Three-index inequalities that P, Q and G leave violated

Example 1: the molecule FHS (SMILES FS), in cc-pVDZ

The molecule FHS (SMILES FS). Its nuclei are fixed at these points, in Å:
F 0.014 1.083 0
S −0.086 −0.564 0
H 1.251 −0.724 0
We keep 14 electrons in 31 localized RHF/cc-pVDZ orbitals, and freeze 12 core electrons. Filled in Hartree–Fock: 1 = s(F), 2 = p(F), 3 = pz(F), 4 = σ(F–S), 5 = sp(S), 6 = pz(S), 7 = σ(S–H). Empty: 8 = σ*(F–S), 9 = σ*(S–H). Outer (empty, and beyond the valence shells): 10–18 = s, px, py, pz, dxy, dyz, dz², dxz, dx²−y² on F; 19–27 = s, px, py, pz, dxy, dyz, dz², dxz, dx²−y² on S; 28–31 = s, px, py, pz on H.

H is the Hamiltonian in these orbitals, defined by its integrals rounded to doubles, and E₀ is its lowest singlet energy, in this finite basis and not the continuum. Energies are in millihartree, measured from the Hartree–Fock energy, rounded to −497.50544 hartree. Hartree–Fock means the solution that our iterations reach, which need not be the lowest. Bounds are proved, rounding errors included, and other numbers are only computed. The bounds are rounded outwards, and the windows between them come from the printed numbers. A solve can stop short of its optimum, usually by under 0.1 millihartree, so two solves of the same program can differ slightly.

A lower bound L comes from a semidefinite program that writes H − L as a sum of squares, plus terms that vanish at this electron number and spin. The P, Q and G conditions supply the squares O†O in which O is a sum of terms a_p a_q (P), of terms a†_p a†_q (Q), or of terms a†_p a_q and a constant (G). The T2′ condition supplies (C + u)†(C + u) + (C + v)(C + v)†, whose three-body parts cancel. Here C is a sum of cubic terms a†_p a_q a_r, and u and v are sums of single annihilators. The T1 condition supplies C†C + CC† with C a sum of terms a_p a_q a_r. For a singlet, T1 and T2′ each split by the spin of C, into a doublet and a quartet part. The quartet part of T2′ has no u or v, so it is plain T2. The dual program minimizes the energy over one- and two-electron density matrices that give the vanishing terms a zero mean and no allowed square a negative one. No real state need have these relaxed density matrices. A square's mean is a quadratic form in its coefficients, so each condition says that this form's matrix has no negative eigenvalue. To write it, we normal-order the terms with respect to Hartree–Fock, and count distinct products of spin-orbital operators as orthonormal.

An upper bound comes from a trial state, for which we try two or more choices of orbitals and starting point, suggested by a rough solve with the whole T2′ doublet, and keep the most promising. Apart from the bound, we compute the state's second-order perturbation correction, from a random sample of its terms if there are too many to sum.

A selected-CI trial state of about 1 million determinants in localized orbitals gives E₀ ≤ −346.3, and second-order perturbation theory would lower its energy by 2.9. P, Q and G give E₀ ≥ −444.3, so the window between the bounds is 98.0 wide.

We show by hand that no state has the relaxed density matrices of P, Q and G. Any C that is cubic in creators and annihilators has {C†, C} = C†C + CC† ≥ 0, and this anticommutator is at most a two-electron operator. To find short C that violate it, we take the terms that weigh most in the lowest eigenvectors of the T1 and T2 matrices, up to 900 for each spin and symmetry, and run a beam search over sums of up to four of them. Here are a few, picked for both violation and variety, with their coefficients rounded to integers. Spin orbitals are written as an orbital's number and a spin, n is a†a, and means are in thousandths. Everything is real, so ⟨{B†, A}⟩ = ⟨{A†, B}⟩.

Inequality 1 is of type T1, on 3 = pz(F), 6 = pz(S) and 13 = outer pz(F).
Let C = a13↑ a6↑ a3↑.
{C†, C} = 1 − n3↑ − n6↑ − n13↑ + n3↑ n6↑ + n3↑ n13↑ + n6↑ n13↑
operator | trial state | relaxed
n3↑ | 988.7 | 977.8
n6↑ | 976.9 | 949.9
n13↑ | 7.5 | 9.1
n3↑ n6↑ | 965.8 | 931.1
n3↑ n13↑ | 0.7 | 0.5
n6↑ n13↑ | 7.2 | 3.5
At the relaxed density matrices:
⟨{C†, C}⟩ = 1000 − 977.8 − 949.9 − 9.1 + 931.1 + 0.5 + 3.5 = −1.7
That is negative, where the trial state gives 0.6. Imposing T1 on this triple of orbitals, with every choice of spins, raises the lower bound by less than 0.01.

Inequality 2 is of type T2, on 5 = sp(S), 6 = pz(S) and 7 = σ(S–H).
Let A = a†5↓ a6↑ a5↑ and B = a†7↓ a6↑ a5↑.
{A†, A} = n5↓ + n5↑ n6↑ − n5↑ n5↓ − n5↓ n6↑
{B†, B} = n7↓ + n5↑ n6↑ − n5↑ n7↓ − n6↑ n7↓
{A†, B} = a†7↓ a5↓ − n5↑ a†7↓ a5↓ − n6↑ a†7↓ a5↓
operator | trial state | relaxed
n5↓ | 978.66 | 970.78
n5↑ n6↑ | 957.22 | 929.88
n5↑ n5↓ | 968.47 | 965.08
n5↓ n6↑ | 960.07 | 935.26
a†7↓ a5↓ | 5.11 | 5.64
n5↑ a†7↓ a5↓ | 3.03 | 3.36
n6↑ a†7↓ a5↓ | 4.85 | 7.49
n7↓ | 979.95 | 973.81
n5↑ n7↓ | 960.79 | 956.32
n6↑ n7↓ | 959.31 | 933.27
At the relaxed density matrices:
⟨{A†, A}⟩ = 970.78 + 929.88 − 965.08 − 935.26 = 0.32
⟨{B†, B}⟩ = 973.81 + 929.88 − 956.32 − 933.27 = 14.10
⟨{A†, B}⟩ = 5.64 − 3.36 − 7.49 = −5.21
Take C = 3A + B. Then ⟨{C†, C}⟩ = 9·0.32 + 14.10 − 6·5.21 = −14.28.
That is negative, where the trial state gives 66.51. Imposing T2′ on these triples of orbitals, with every choice of spins and any u and v, raises the lower bound by 0.04.

Inequality 3 is of type T2, on 3 = pz(F), 4 = σ(F–S), 8 = σ*(F–S), 14 = outer dxy(F) and 24 = outer dyz(S).
Let A = a†14↓ a14↑ a8↑, B = a†24↓ a24↑ a8↑ and D = a†3↓ a24↑ a4↑.
{A†, A} = n14↓ + n8↑ n14↑ − n8↑ n14↓ − n14↑ n14↓
{B†, B} = n24↓ + n8↑ n24↑ − n8↑ n24↓ − n24↑ n24↓
{D†, D} = n3↓ + n4↑ n24↑ − n3↓ n4↑ − n3↓ n24↑
{A†, B} = −a†14↑ a†24↓ a14↓ a24↑
{A†, D} = 0
{B†, D} = −a†8↑ a†3↓ a24↓ a4↑
operator | trial state | relaxed
n14↓ | 1.55 | 2.26
n8↑ n14↑ | 0.08 | 0.45
n8↑ n14↓ | 0.21 | 1.17
n14↑ n14↓ | 0.43 | 1.57
a†14↑ a†24↓ a14↓ a24↑ | 0.00 | −0.40
n24↓ | 6.73 | 10.66
n8↑ n24↑ | 0.74 | 2.03
n8↑ n24↓ | 2.08 | 6.48
n24↑ n24↓ | 1.84 | 5.01
a†8↑ a†3↓ a24↓ a4↑ | −2.29 | −5.36
n3↓ | 988.72 | 977.84
n4↑ n24↑ | 5.53 | 5.66
n3↓ n4↑ | 967.06 | 952.41
n3↓ n24↑ | 6.52 | 7.27
At the relaxed density matrices:
⟨{A†, A}⟩ = 2.26 + 0.45 − 1.17 − 1.57 = −0.03
⟨{B†, B}⟩ = 10.66 + 2.03 − 6.48 − 5.01 = 1.20
⟨{D†, D}⟩ = 977.84 + 5.66 − 952.41 − 7.27 = 23.82
⟨{A†, B}⟩ = 0.40
⟨{B†, D}⟩ = 5.36
Take C = 4A − 4B + D. Then ⟨{C†, C}⟩ = −16·0.03 + 16·1.20 + 23.82 − 32·0.40 − 8·5.36 = −13.14.
That is negative, where the trial state gives 74.99. Imposing T2′ on these triples of orbitals, with every choice of spins and any u and v, raises the lower bound by less than 0.01.

Inequality 4 is of type T1, on 2 = p(F), 3 = pz(F), 6 = pz(S), 11 = outer px(F), 13 = outer pz(F) and 24 = outer dyz(S).
Let A = a11↑ a6↑ a3↑, B = a13↑ a6↑ a2↑, D = a13↑ a3↑ a2↑ and F = a24↑ a6↑ a2↑.
{A†, A} = 1 − n3↑ − n6↑ − n11↑ + n3↑ n6↑ + n3↑ n11↑ + n6↑ n11↑
{B†, B} = 1 − n2↑ − n6↑ − n13↑ + n2↑ n6↑ + n2↑ n13↑ + n6↑ n13↑
{D†, D} = 1 − n2↑ − n3↑ − n13↑ + n2↑ n3↑ + n2↑ n13↑ + n3↑ n13↑
{F†, F} = 1 − n2↑ − n6↑ − n24↑ + n2↑ n6↑ + n2↑ n24↑ + n6↑ n24↑
{A†, B} = a†3↑ a†11↑ a13↑ a2↑
{A†, D} = −a†6↑ a†11↑ a13↑ a2↑
{A†, F} = a†3↑ a†11↑ a24↑ a2↑
{B†, D} = −a†6↑ a3↑ + n2↑ a†6↑ a3↑ + n13↑ a†6↑ a3↑
{B†, F} = −a†13↑ a24↑ + n2↑ a†13↑ a24↑ + n6↑ a†13↑ a24↑
{D†, F} = a†3↑ a†13↑ a24↑ a6↑
operator | trial state | relaxed
n3↑ | 988.72 | 977.84
n6↑ | 976.87 | 949.89
n11↑ | 7.28 | 8.76
n3↑ n6↑ | 965.85 | 931.11
n3↑ n11↑ | 6.47 | 7.40
n6↑ n11↑ | 7.11 | 3.60
a†3↑ a†11↑ a13↑ a2↑ | −5.75 | −7.12
a†6↑ a†11↑ a13↑ a2↑ | 0.57 | 0.72
a†3↑ a†11↑ a24↑ a2↑ | −1.52 | −2.40
n2↑ | 987.92 | 980.39
n13↑ | 7.50 | 9.11
n2↑ n6↑ | 965.08 | 937.69
n2↑ n13↑ | 6.65 | 7.69
n6↑ n13↑ | 7.18 | 3.54
a†6↑ a3↑ | 2.16 | 12.95
n2↑ a†6↑ a3↑ | 2.06 | 14.34
n13↑ a†6↑ a3↑ | 0.66 | 0.49
a†13↑ a24↑ | 2.63 | 3.83
n2↑ a†13↑ a24↑ | 2.43 | 3.23
n6↑ a†13↑ a24↑ | 2.01 | 0.79
n2↑ n3↑ | 977.79 | 959.81
n3↑ n13↑ | 0.73 | 0.50
a†3↑ a†13↑ a24↑ a6↑ | 0.25 | 0.05
n24↑ | 6.73 | 10.66
n2↑ n24↑ | 6.59 | 8.35
n6↑ n24↑ | 2.28 | 1.60
At the relaxed density matrices:
⟨{A†, A}⟩ = 1000 − 977.84 − 949.89 − 8.76 + 931.11 + 7.40 + 3.60 = 5.62
⟨{B†, B}⟩ = 1000 − 980.39 − 949.89 − 9.11 + 937.69 + 7.69 + 3.54 = 9.53
⟨{D†, D}⟩ = 1000 − 980.39 − 977.84 − 9.11 + 959.81 + 7.69 + 0.50 = 0.66
⟨{F†, F}⟩ = 1000 − 980.39 − 949.89 − 10.66 + 937.69 + 8.35 + 1.60 = 6.70
⟨{A†, B}⟩ = −7.12
⟨{A†, D}⟩ = −0.72
⟨{A†, F}⟩ = −2.40
⟨{B†, D}⟩ = −12.95 + 14.34 + 0.49 = 1.88
⟨{B†, F}⟩ = −3.83 + 3.23 + 0.79 = 0.19
⟨{D†, F}⟩ = 0.05
Take C = 4A + 3B − 3D + F. Then ⟨{C†, C}⟩ = 16·5.62 + 9·9.53 + 9·0.66 + 6.70 − 24·7.12 + 24·0.72 − 8·2.40 − 18·1.88 + 6·0.19 − 6·0.05 = −17.47.
That is negative, where the trial state gives 39.04. Imposing T1 on these triples of orbitals, with every choice of spins, raises the lower bound by less than 0.01.

Now we try longer operators. For each condition below we find the lowest eigenvector of its whole matrix at the relaxed density matrices of P, Q and G. We rank its cubic terms by their squared coefficient times their diagonal element's height above that eigenvalue. We take the highest, with every choice of spins on the same orbitals, and impose the condition on those alone, with any u and v for T2′. The eigenvalues are those of that smaller matrix, in thousandths. A negative eigenvalue is a violation, and any above −0.05 is shown as 0.

T1 doublet:
cubic terms | lowest eigenvalue | fifth | E₀ ≥ | gain
15 | 0 | 0 | −444.3 | 0.0
42 | −2.5 | 0 | −444.2 | 0.1
144 | −6.4 | 0 | −443.7 | 0.6
415 | −8.5 | −2.4 | −442.7 | 1.6
1323 | −9.6 | −4.7 | −440.9 | 3.4
9920 (all) | −9.7 | −6.9 | −431.5 | 12.8

T2′ doublet:
cubic terms | lowest eigenvalue | fifth | E₀ ≥ | gain
14 | −1.6 | 0 | −444.2 | 0.1
48 | −12.8 | 0 | −442.3 | 2.0
161 | −22.6 | −0.6 | −439.2 | 5.1
467 | −29.2 | −4.3 | −433.6 | 10.7
1532 | −33.2 | −10.0 | −422.2 | 22.1
4276 | −34.8 | −14.3 | −399.6 | 44.7
29791 (all) | −35.3 | −20.8 | −352.0 | 92.3

Example 2: [NC···H···F]⁻ with H 1.18 Å from C and 1.33 Å from F (singlet), in cc-pVDZ

The definitions and methods carry over from above, with every symbol now referring to this example.

The reacting complex [NC···H···F]⁻, with H 1.18 Å from C and 1.33 Å from F, in a straight line. Its nuclei are fixed at these points, in Å:
H 0 0 0.493
C 0 0 −0.687
N 0 0 −1.825
F 0 0 1.823
We keep 18 electrons in 44 localized RHF/cc-pVDZ orbitals, and freeze 6 core electrons. Filled in Hartree–Fock: 1 = σ(H–C), 2 = σ(C–N), 3 = πx(C–N), 4 = πy(C–N), 5 = sp(N), 6 = s(F), 7 = pz(F), 8 = px(F), 9 = py(F). Empty: 10 = σ*(H–C), 11 = σ*(C–N), 12 = πx*(C–N), 13 = πy*(C–N). Outer (empty, and beyond the valence shells): 14–17 = s, px, py, pz on H; 18–26 = s, px, py, pz, dxy, dyz, dz², dxz, dx²−y² on C; 27–35 = s, px, py, pz, dxy, dyz, dz², dxz, dx²−y² on N; 36–44 = s, px, py, pz, dxy, dyz, dz², dxz, dx²−y² on F.

Energies are in millihartree, measured from the Hartree–Fock energy, rounded to −192.33827 hartree.

A selected-CI trial state of about 1 million determinants in localized orbitals gives E₀ ≤ −496.0, and second-order perturbation theory would lower its energy by 9.5. P, Q and G give E₀ ≥ −627.1, so the window between the bounds is 131.1 wide.

Inequality 1 is of type T1, on 1 = σ(H–C), 7 = pz(F) and 10 = σ*(H–C).
Let C = a10↑ a7↑ a1↑.
{C†, C} = 1 − n1↑ − n7↑ − n10↑ + n1↑ n7↑ + n1↑ n10↑ + n7↑ n10↑
operator | trial state | relaxed
n1↑ | 981.61 | 970.90
n7↑ | 985.74 | 967.40
n10↑ | 12.86 | 21.33
n1↑ n7↑ | 967.78 | 946.66
n1↑ n10↑ | 7.45 | 6.42
n7↑ n10↑ | 7.61 | 5.71
At the relaxed density matrices:
⟨{C†, C}⟩ = 1000 − 970.90 − 967.40 − 21.33 + 946.66 + 6.42 + 5.71 = −0.84
That is negative, where the trial state gives 2.63. Imposing T1 on this triple of orbitals, with every choice of spins, raises the lower bound by less than 0.01.

Inequality 2 is of type T2, on 6 = s(F), 7 = pz(F), 36 = outer s(F) and 39 = outer pz(F).
Let A = a†6↓ a7↑ a6↑ and B = a†36↓ a39↑ a6↑.
{A†, A} = n6↓ + n6↑ n7↑ − n6↑ n6↓ − n6↓ n7↑
{B†, B} = n36↓ + n6↑ n39↑ − n6↑ n36↓ − n36↓ n39↑
{A†, B} = −a†7↑ a†36↓ a6↓ a39↑
operator | trial state | relaxed
n6↓ | 994.20 | 992.16
n6↑ n7↑ | 980.30 | 961.41
n6↑ n6↓ | 989.61 | 989.65
n6↓ n7↑ | 981.33 | 963.75
a†7↑ a†36↓ a6↓ a39↑ | 2.37 | 2.06
n36↓ | 3.68 | 5.08
n6↑ n39↑ | 4.98 | 5.51
n6↑ n36↓ | 2.91 | 3.15
n36↓ n39↑ | 0.60 | 1.67
At the relaxed density matrices:
⟨{A†, A}⟩ = 992.16 + 961.41 − 989.65 − 963.75 = 0.17
⟨{B†, B}⟩ = 5.08 + 5.51 − 3.15 − 1.67 = 5.77
⟨{A†, B}⟩ = −2.06
Take C = 3A + B. Then ⟨{C†, C}⟩ = 9·0.17 + 5.77 − 6·2.06 = −5.06.
That is negative, where the trial state gives 22.97. Imposing T2′ on these triples of orbitals, with every choice of spins and any u and v, raises the lower bound by 0.04.

Inequality 3 is of type T1, on 3 = πx(C–N), 4 = πy(C–N), 8 = px(F), 9 = py(F), 37 = outer px(F) and 38 = outer py(F).
Let A = a38↑ a9↑ a3↑, B = a38↑ a8↑ a4↑ and D = a37↑ a9↑ a4↑.
{A†, A} = 1 − n3↑ − n9↑ − n38↑ + n3↑ n9↑ + n3↑ n38↑ + n9↑ n38↑
{B†, B} = 1 − n4↑ − n8↑ − n38↑ + n4↑ n8↑ + n4↑ n38↑ + n8↑ n38↑
{D†, D} = 1 − n4↑ − n9↑ − n37↑ + n4↑ n9↑ + n4↑ n37↑ + n9↑ n37↑
{A†, B} = a†3↑ a†9↑ a8↑ a4↑
{A†, D} = a†3↑ a†38↑ a37↑ a4↑
{B†, D} = a†8↑ a†38↑ a37↑ a9↑
operator | trial state | relaxed
n3↑ | 963.31 | 954.55
n9↑ | 989.20 | 975.35
n38↑ | 7.89 | 9.67
n3↑ n9↑ | 952.84 | 933.75
n3↑ n38↑ | 7.64 | 5.91
n9↑ n38↑ | 0.65 | 0.53
a†3↑ a†9↑ a8↑ a4↑ | 0.00 | 3.65
a†3↑ a†38↑ a37↑ a4↑ | 0.00 | −0.31
n4↑ | 963.31 | 954.55
n8↑ | 989.20 | 975.35
n4↑ n8↑ | 952.84 | 933.75
n4↑ n38↑ | 7.64 | 5.80
n8↑ n38↑ | 7.00 | 8.19
a†8↑ a†38↑ a37↑ a9↑ | −6.22 | −7.83
n37↑ | 7.89 | 9.67
n4↑ n9↑ | 952.84 | 939.76
n4↑ n37↑ | 7.64 | 5.91
n9↑ n37↑ | 7.00 | 8.19
At the relaxed density matrices:
⟨{A†, A}⟩ = 1000 − 954.55 − 975.35 − 9.67 + 933.75 + 5.91 + 0.53 = 0.62
⟨{B†, B}⟩ = 1000 − 954.55 − 975.35 − 9.67 + 933.75 + 5.80 + 8.19 = 8.17
⟨{D†, D}⟩ = 1000 − 954.55 − 975.35 − 9.67 + 939.76 + 5.91 + 8.19 = 14.29
⟨{A†, B}⟩ = 3.65
⟨{A†, D}⟩ = −0.31
⟨{B†, D}⟩ = −7.83
Take C = 3A − 2B − D. Then ⟨{C†, C}⟩ = 9·0.62 + 4·8.17 + 14.29 − 12·3.65 + 6·0.31 − 4·7.83 = −20.71.
That is negative, where the trial state gives 17.09. Imposing T1 on these triples of orbitals, with every choice of spins, raises the lower bound by less than 0.01.

Inequality 4 is of type T2, on 1 = σ(H–C), 3 = πx(C–N) and 13 = πy*(C–N).
Let A = a†3↓ a13↓ a1↑, B = a†3↑ a13↑ a1↑, D = a†1↓ a13↓ a3↑ and F = a†1↓ a3↓ a13↑.
{A†, A} = n3↓ − n1↑ n3↓ + n1↑ n13↓ − n3↓ n13↓
{B†, B} = n3↑ − n1↑ n3↑ + n1↑ n13↑ − n3↑ n13↑
{D†, D} = n1↓ − n1↓ n3↑ + n3↑ n13↓ − n1↓ n13↓
{F†, F} = n1↓ − n1↓ n13↑ + n3↓ n13↑ − n1↓ n3↓
{A†, B} = a†3↑ a†13↓ a3↓ a13↑
{A†, D} = −a†1↑ a†1↓ a3↓ a3↑
{A†, F} = 0
{B†, D} = 0
{B†, F} = −a†1↑ a†1↓ a3↓ a3↑
{D†, F} = a†3↑ a†13↓ a3↓ a13↑
operator | trial state | relaxed
n3↓ | 963.31 | 954.55
n1↑ n3↓ | 947.27 | 939.54
n1↑ n13↓ | 29.86 | 36.99
n3↓ n13↓ | 27.56 | 44.02
a†3↑ a†13↓ a3↓ a13↑ | −2.61 | −6.48
a†1↑ a†1↓ a3↓ a3↑ | 4.56 | 8.98
n3↑ | 963.31 | 954.55
n1↑ n3↑ | 946.44 | 938.64
n1↑ n13↑ | 28.89 | 37.38
n3↑ n13↑ | 27.56 | 44.02
n1↓ | 981.61 | 970.90
n1↓ n3↑ | 947.27 | 939.54
n3↑ n13↓ | 24.95 | 37.54
n1↓ n13↓ | 28.89 | 37.38
n1↓ n13↑ | 29.86 | 36.99
n3↓ n13↑ | 24.95 | 37.54
n1↓ n3↓ | 946.44 | 938.64
At the relaxed density matrices:
⟨{A†, A}⟩ = 954.55 − 939.54 + 36.99 − 44.02 = 7.98
⟨{B†, B}⟩ = 954.55 − 938.64 + 37.38 − 44.02 = 9.27
⟨{D†, D}⟩ = 970.90 − 939.54 + 37.54 − 37.38 = 31.52
⟨{F†, F}⟩ = 970.90 − 36.99 + 37.54 − 938.64 = 32.81
⟨{A†, B}⟩ = −6.48
⟨{A†, D}⟩ = −8.98
⟨{B†, F}⟩ = −8.98
⟨{D†, F}⟩ = −6.48
Take C = 3A + 3B + D + F. Then ⟨{C†, C}⟩ = 9·7.98 + 9·9.27 + 31.52 + 32.81 − 18·6.48 − 6·8.98 − 6·8.98 − 2·6.48 = −17.78.
That is negative, where the trial state gives 282.60. Imposing T2′ on these triples of orbitals, with every choice of spins and any u and v, raises the lower bound by less than 0.01.

Inequality 5 is of type T2, on 2 = σ(C–N), 3 = πx(C–N), 4 = πy(C–N), 5 = sp(N), 11 = σ*(C–N) and 12 = πx*(C–N).
Let A = a†2↓ a3↑ a2↑, B = a†5↓ a3↑ a2↑, D = a†4↓ a4↑ a3↑ and F = a†11↓ a12↑ a2↑.
{A†, A} = n2↓ + n2↑ n3↑ − n2↑ n2↓ − n2↓ n3↑
{B†, B} = n5↓ + n2↑ n3↑ − n2↑ n5↓ − n3↑ n5↓
{D†, D} = n4↓ + n3↑ n4↑ − n3↑ n4↓ − n4↑ n4↓
{F†, F} = n11↓ + n2↑ n12↑ − n2↑ n11↓ − n11↓ n12↑
{A†, B} = a†5↓ a2↓ − n2↑ a†5↓ a2↓ − n3↑ a†5↓ a2↓
{A†, D} = a†2↑ a†4↓ a2↓ a4↑
{A†, F} = −a†3↑ a†11↓ a2↓ a12↑
{B†, D} = a†2↑ a†4↓ a5↓ a4↑
{B†, F} = −a†3↑ a†11↓ a5↓ a12↑
{D†, F} = 0
operator | trial state | relaxed
n2↓ | 989.19 | 985.37
n2↑ n3↑ | 953.65 | 944.61
n2↑ n2↓ | 981.16 | 980.92
n2↓ n3↑ | 955.38 | 948.02
a†5↓ a2↓ | 2.52 | 2.82
n2↑ a†5↓ a2↓ | 2.01 | 2.98
n3↑ a†5↓ a2↓ | 2.11 | 3.56
a†2↑ a†4↓ a2↓ a4↑ | 1.73 | 3.41
a†3↑ a†11↓ a2↓ a12↑ | 6.54 | 7.39
n5↓ | 983.36 | 974.65
n2↑ n5↓ | 973.32 | 966.59
n3↑ n5↓ | 949.45 | 939.07
a†2↑ a†4↓ a5↓ a4↑ | 0.18 | 0.41
a†3↑ a†11↓ a5↓ a12↑ | −3.26 | −5.12
n4↓ | 963.31 | 954.55
n3↑ n4↑ | 931.36 | 916.85
n3↑ n4↓ | 935.34 | 923.21
n4↑ n4↓ | 943.27 | 932.79
n11↓ | 9.60 | 13.85
n2↑ n12↑ | 30.94 | 48.53
n2↑ n11↓ | 7.43 | 7.63
n11↓ n12↑ | 2.10 | 5.08
At the relaxed density matrices:
⟨{A†, A}⟩ = 985.37 + 944.61 − 980.92 − 948.02 = 1.04
⟨{B†, B}⟩ = 974.65 + 944.61 − 966.59 − 939.07 = 13.60
⟨{D†, D}⟩ = 954.55 + 916.85 − 923.21 − 932.79 = 15.40
⟨{F†, F}⟩ = 13.85 + 48.53 − 7.63 − 5.08 = 49.67
⟨{A†, B}⟩ = 2.82 − 2.98 − 3.56 = −3.72
⟨{A†, D}⟩ = 3.41
⟨{A†, F}⟩ = −7.39
⟨{B†, D}⟩ = 0.41
⟨{B†, F}⟩ = 5.12
Take C = 6A + B − D + F. Then ⟨{C†, C}⟩ = 36·1.04 + 13.60 + 15.40 + 49.67 − 12·3.72 − 12·3.41 − 12·7.39 − 2·0.41 + 2·5.12 = −48.71.
That is negative, where the trial state gives 175.83. Imposing T2′ on these triples of orbitals, with every choice of spins and any u and v, raises the lower bound by 0.08.

Now we try longer operators.

T1 doublet:
cubic terms | lowest eigenvalue | fifth | E₀ ≥ | gain
11 | −1.7 | 0 | −627.1 | 0.0
40 | −7.4 | 0 | −626.7 | 0.4
132 | −9.9 | 0 | −626.3 | 0.8
409 | −11.7 | −0.9 | −625.7 | 1.4
1418 | −12.5 | −3.4 | −624.6 | 2.5
3814 | −12.6 | −4.4 | −622.6 | 4.5
28380 (all) | −12.7 | −10.4 | −612.0 | 15.1

T1 quartet:
cubic terms | lowest eigenvalue | fifth | E₀ ≥ | gain
10 | −3.3 | 0 | −627.0 | 0.1
30 | −3.9 | 0 | −626.9 | 0.2
100 | −4.6 | 0 | −626.7 | 0.4
300 | −4.9 | −0.3 | −626.4 | 0.7
1000 | −5.0 | −1.2 | −626.0 | 1.1
13244 (all) | −5.0 | −2.3 | −625.1 | 2.0

T2′ doublet:
cubic terms | lowest eigenvalue | fifth | E₀ ≥ | gain
16 | 0 | 0 | −627.1 | 0.0
50 | −11.1 | 0 | −626.2 | 0.9
157 | −23.2 | −0.3 | −623.4 | 3.7
460 | −30.1 | −4.7 | −620.2 | 6.9
1527 | −35.3 | −11.4 | −608.2 | 18.9
4384 | −37.7 | −16.4 | −587.1 | 40.0
85184 (all) | −38.6 | −27.1 | −509.7 | 117.4

Example 3: disulfur monoxide, in 6-31G

The definitions and methods carry over from above, with every symbol now referring to this example.

Disulfur monoxide (OS₂, SMILES O=S=S, with its heavy atoms numbered from the left). Its nuclei are fixed at these points, in Å:
O −0.591 −1.52 0
S2 0.459 −0.522 0
S3 −0.163 1.283 0
We keep 18 electrons in 24 localized RHF/6-31G orbitals, and freeze 22 core electrons. Filled in Hartree–Fock: 1 = s(O), 2 = p(O), 3 = σ(O–S2), 4 = πz(O–S2), 5 = sp(S2), 6 = σ(S2–S3), 7 = πz(S2–S3), 8 = s(S3), 9 = p(S3). Empty: 10 = σ*(O–S2), 11 = πz*(O–S2–S3), 12 = σ*(S2–S3). Outer (empty, and beyond the valence shells): 13–16 = s, px, py, pz on O; 17–20 = s, px, py, pz on S2; 21–24 = s, px, py, pz on S3.

Energies are in millihartree, measured from the Hartree–Fock energy, rounded to −869.60763 hartree.

A selected-CI trial state of about 500,000 determinants in localized orbitals gives E₀ ≤ −285.9, and second-order perturbation theory would lower its energy by 4.5. P, Q and G give E₀ ≥ −371.8, so the window between the bounds is 85.9 wide.

Inequality 1 is of type T1, on 4 = πz(O–S2), 11 = πz*(O–S2–S3) and 16 = outer pz(O).
Let C = a16↑ a11↑ a4↑.
{C†, C} = 1 − n4↑ − n11↑ − n16↑ + n4↑ n11↑ + n4↑ n16↑ + n11↑ n16↑
operator | trial state | relaxed
n4↑ | 953.7 | 942.2
n11↑ | 94.3 | 134.1
n16↑ | 5.2 | 7.3
n4↑ n11↑ | 54.6 | 79.8
n4↑ n16↑ | 1.1 | 0.8
n11↑ n16↑ | 0.3 | 1.0
At the relaxed density matrices:
⟨{C†, C}⟩ = 1000 − 942.2 − 134.1 − 7.3 + 79.8 + 0.8 + 1.0 = −2.0
That is negative, where the trial state gives 2.8. Imposing T1 on this triple of orbitals, with every choice of spins, raises the lower bound by 0.04.

Inequality 2 is of type T1, on 7 = πz(S2–S3), 11 = πz*(O–S2–S3) and 24 = outer pz(S3).
Let A = a24↑ a11↑ a7↓, B = a24↑ a7↑ a11↓ and D = a11↑ a7↑ a24↓.
{A†, A} = 1 − n11↑ − n24↑ − n7↓ + n11↑ n24↑ + n7↓ n11↑ + n7↓ n24↑
{B†, B} = 1 − n7↑ − n24↑ − n11↓ + n7↑ n24↑ + n7↑ n11↓ + n11↓ n24↑
{D†, D} = 1 − n7↑ − n11↑ − n24↓ + n7↑ n11↑ + n7↑ n24↓ + n11↑ n24↓
{A†, B} = a†11↑ a†7↓ a11↓ a7↑
{A†, D} = −a†24↑ a†7↓ a24↓ a7↑
{B†, D} = a†24↑ a†11↓ a24↓ a11↑
operator | trial state | relaxed
n11↑ | 94.26 | 134.13
n24↑ | 3.21 | 5.97
n7↓ | 943.81 | 928.25
n11↑ n24↑ | 0.14 | 0.83
n7↓ n11↑ | 58.42 | 80.79
n7↓ n24↑ | 2.15 | 2.51
a†11↑ a†7↓ a11↓ a7↑ | 14.82 | 15.20
a†24↑ a†7↓ a24↓ a7↑ | 1.33 | 1.77
n7↑ | 943.81 | 928.25
n11↓ | 94.26 | 134.13
n7↑ n24↑ | 0.82 | 0.74
n7↑ n11↓ | 58.42 | 80.79
n11↓ n24↑ | 0.81 | 3.11
a†24↑ a†11↓ a24↓ a11↑ | 0.66 | 2.28
n24↓ | 3.21 | 5.97
n7↑ n11↑ | 43.59 | 65.59
n7↑ n24↓ | 2.15 | 2.51
n11↑ n24↓ | 0.81 | 3.11
At the relaxed density matrices:
⟨{A†, A}⟩ = 1000 − 134.13 − 5.97 − 928.25 + 0.83 + 80.79 + 2.51 = 15.78
⟨{B†, B}⟩ = 1000 − 928.25 − 5.97 − 134.13 + 0.74 + 80.79 + 3.11 = 16.29
⟨{D†, D}⟩ = 1000 − 928.25 − 134.13 − 5.97 + 65.59 + 2.51 + 3.11 = 2.86
⟨{A†, B}⟩ = 15.20
⟨{A†, D}⟩ = −1.77
⟨{B†, D}⟩ = 2.28
Take C = A − B + D. Then ⟨{C†, C}⟩ = 15.78 + 16.29 + 2.86 − 2·15.20 − 2·1.77 − 2·2.28 = −3.57.
That is negative, where the trial state gives 9.85. Imposing T1 on these triples of orbitals, with every choice of spins, raises the lower bound by less than 0.01.

Inequality 3 is of type T2, on 6 = σ(S2–S3), 8 = s(S3), 12 = σ*(S2–S3) and 21 = outer s(S3).
Let A = a†8↓ a21↑ a8↑, B = a†8↓ a12↑ a8↑ and D = a†8↓ a21↑ a6↑.
{A†, A} = n8↓ + n8↑ n21↑ − n8↑ n8↓ − n8↓ n21↑
{B†, B} = n8↓ + n8↑ n12↑ − n8↑ n8↓ − n8↓ n12↑
{D†, D} = n8↓ + n6↑ n21↑ − n6↑ n8↓ − n8↓ n21↑
{A†, B} = n8↑ a†21↑ a12↑ − n8↓ a†21↑ a12↑
{A†, D} = n21↑ a†8↑ a6↑ − n8↓ a†8↑ a6↑
{B†, D} = a†8↑ a†12↑ a21↑ a6↑
operator | trial state | relaxed
n8↓ | 991.55 | 985.36
n8↑ n21↑ | 1.07 | 2.10
n8↑ n8↓ | 986.46 | 981.87
n8↓ n21↑ | 2.82 | 3.54
n8↑ a†21↑ a12↑ | −0.55 | 1.15
n8↓ a†21↑ a12↑ | −1.00 | 0.87
n21↑ a†8↑ a6↑ | 0.28 | 0.43
n8↓ a†8↑ a6↑ | 4.76 | 6.35
n8↑ n12↑ | 30.71 | 34.00
n8↓ n12↑ | 31.96 | 35.56
a†8↑ a†12↑ a21↑ a6↑ | −3.81 | −5.21
n6↑ n21↑ | 3.52 | 6.35
n6↑ n8↓ | 975.95 | 967.17
At the relaxed density matrices:
⟨{A†, A}⟩ = 985.36 + 2.10 − 981.87 − 3.54 = 2.05
⟨{B†, B}⟩ = 985.36 + 34.00 − 981.87 − 35.56 = 1.93
⟨{D†, D}⟩ = 985.36 + 6.35 − 967.17 − 3.54 = 21.00
⟨{A†, B}⟩ = 1.15 − 0.87 = 0.28
⟨{A†, D}⟩ = 0.43 − 6.35 = −5.92
⟨{B†, D}⟩ = −5.21
Take C = 2A + 2B + D. Then ⟨{C†, C}⟩ = 4·2.05 + 4·1.93 + 21.00 + 8·0.28 − 4·5.92 − 4·5.21 = −5.36.
That is negative, where the trial state gives 15.46. Imposing T2′ on these triples of orbitals, with every choice of spins and any u and v, raises the lower bound by 0.03.

Inequality 4 is of type T1, on 4 = πz(O–S2), 11 = πz*(O–S2–S3), 16 = outer pz(O) and 20 = outer pz(S2).
Let A = a16↑ a4↑ a11↓, B = a16↑ a11↑ a4↓, D = a11↑ a4↑ a16↓ and F = a11↑ a4↑ a20↓.
{A†, A} = 1 − n4↑ − n16↑ − n11↓ + n4↑ n16↑ + n4↑ n11↓ + n11↓ n16↑
{B†, B} = 1 − n11↑ − n16↑ − n4↓ + n11↑ n16↑ + n4↓ n11↑ + n4↓ n16↑
{D†, D} = 1 − n4↑ − n11↑ − n16↓ + n4↑ n11↑ + n4↑ n16↓ + n11↑ n16↓
{F†, F} = 1 − n4↑ − n11↑ − n20↓ + n4↑ n11↑ + n4↑ n20↓ + n11↑ n20↓
{A†, B} = a†4↑ a†11↓ a4↓ a11↑
{A†, D} = a†16↑ a†11↓ a16↓ a11↑
{A†, F} = a†16↑ a†11↓ a20↓ a11↑
{B†, D} = −a†16↑ a†4↓ a16↓ a4↑
{B†, F} = −a†16↑ a†4↓ a20↓ a4↑
{D†, F} = −a†16↓ a20↓ + n4↑ a†16↓ a20↓ + n11↑ a†16↓ a20↓
operator | trial state | relaxed
n4↑ | 953.7 | 942.2
n16↑ | 5.2 | 7.3
n11↓ | 94.3 | 134.1
n4↑ n16↑ | 1.1 | 0.8
n4↑ n11↓ | 65.6 | 92.9
n11↓ n16↑ | 1.3 | 3.3
a†4↑ a†11↓ a4↓ a11↑ | 11.0 | 13.2
a†16↑ a†11↓ a16↓ a11↑ | 1.0 | 2.3
a†16↑ a†11↓ a20↓ a11↑ | 0.2 | 0.8
n11↑ | 94.3 | 134.1
n4↓ | 953.7 | 942.2
n11↑ n16↑ | 0.3 | 1.0
n4↓ n11↑ | 65.6 | 92.9
n4↓ n16↑ | 3.4 | 3.3
a†16↑ a†4↓ a16↓ a4↑ | 2.3 | 2.4
a†16↑ a†4↓ a20↓ a4↑ | 0.1 | 0.1
n16↓ | 5.2 | 7.3
n4↑ n11↑ | 54.6 | 79.8
n4↑ n16↓ | 3.4 | 3.3
n11↑ n16↓ | 1.3 | 3.3
a†16↓ a20↓ | 0.6 | 1.1
n4↑ a†16↓ a20↓ | 0.3 | 0.2
n11↑ a†16↓ a20↓ | 0.2 | 0.8
n20↓ | 2.5 | 5.8
n4↑ n20↓ | 2.0 | 3.0
n11↑ n20↓ | 0.9 | 2.9
At the relaxed density matrices:
⟨{A†, A}⟩ = 1000 − 942.2 − 7.3 − 134.1 + 0.8 + 92.9 + 3.3 = 13.4
⟨{B†, B}⟩ = 1000 − 134.1 − 7.3 − 942.2 + 1.0 + 92.9 + 3.3 = 13.6
⟨{D†, D}⟩ = 1000 − 942.2 − 134.1 − 7.3 + 79.8 + 3.3 + 3.3 = 2.8
⟨{F†, F}⟩ = 1000 − 942.2 − 134.1 − 5.8 + 79.8 + 3.0 + 2.9 = 3.6
⟨{A†, B}⟩ = 13.2
⟨{A†, D}⟩ = 2.3
⟨{A†, F}⟩ = 0.8
⟨{B†, D}⟩ = −2.4
⟨{B†, F}⟩ = −0.1
⟨{D†, F}⟩ = −1.1 + 0.2 + 0.8 = −0.1
Take C = 3A − 3B − 3D − F. Then ⟨{C†, C}⟩ = 9·13.4 + 9·13.6 + 9·2.8 + 3.6 − 18·13.2 − 18·2.3 − 6·0.8 − 18·2.4 − 6·0.1 − 6·0.1 = −56.4.
That is negative, where the trial state gives 80.2. Imposing T1 on these triples of orbitals, with every choice of spins, raises the lower bound by 0.06.

Now we try longer operators.

T1 quartet:
cubic terms | lowest eigenvalue | fifth | E₀ ≥ | gain
10 | 0 | 0 | −371.8 | 0.0
30 | −4.7 | 0 | −371.6 | 0.2
100 | −6.9 | 0 | −371.4 | 0.4
300 | −7.9 | −2.4 | −370.5 | 1.3
2024 (all) | −8.1 | −5.0 | −364.5 | 7.3

T2′ doublet:
cubic terms | lowest eigenvalue | fifth | E₀ ≥ | gain
12 | 0 | 0 | −371.8 | 0.0
42 | −6.1 | 0 | −371.5 | 0.3
152 | −20.8 | 0 | −369.0 | 2.8
458 | −29.1 | −5.3 | −363.9 | 7.9
1474 | −35.0 | −12.9 | −347.6 | 24.2
4211 | −37.4 | −18.9 | −318.7 | 53.1
13824 (all) | −37.7 | −31.5 | −294.5 | 77.3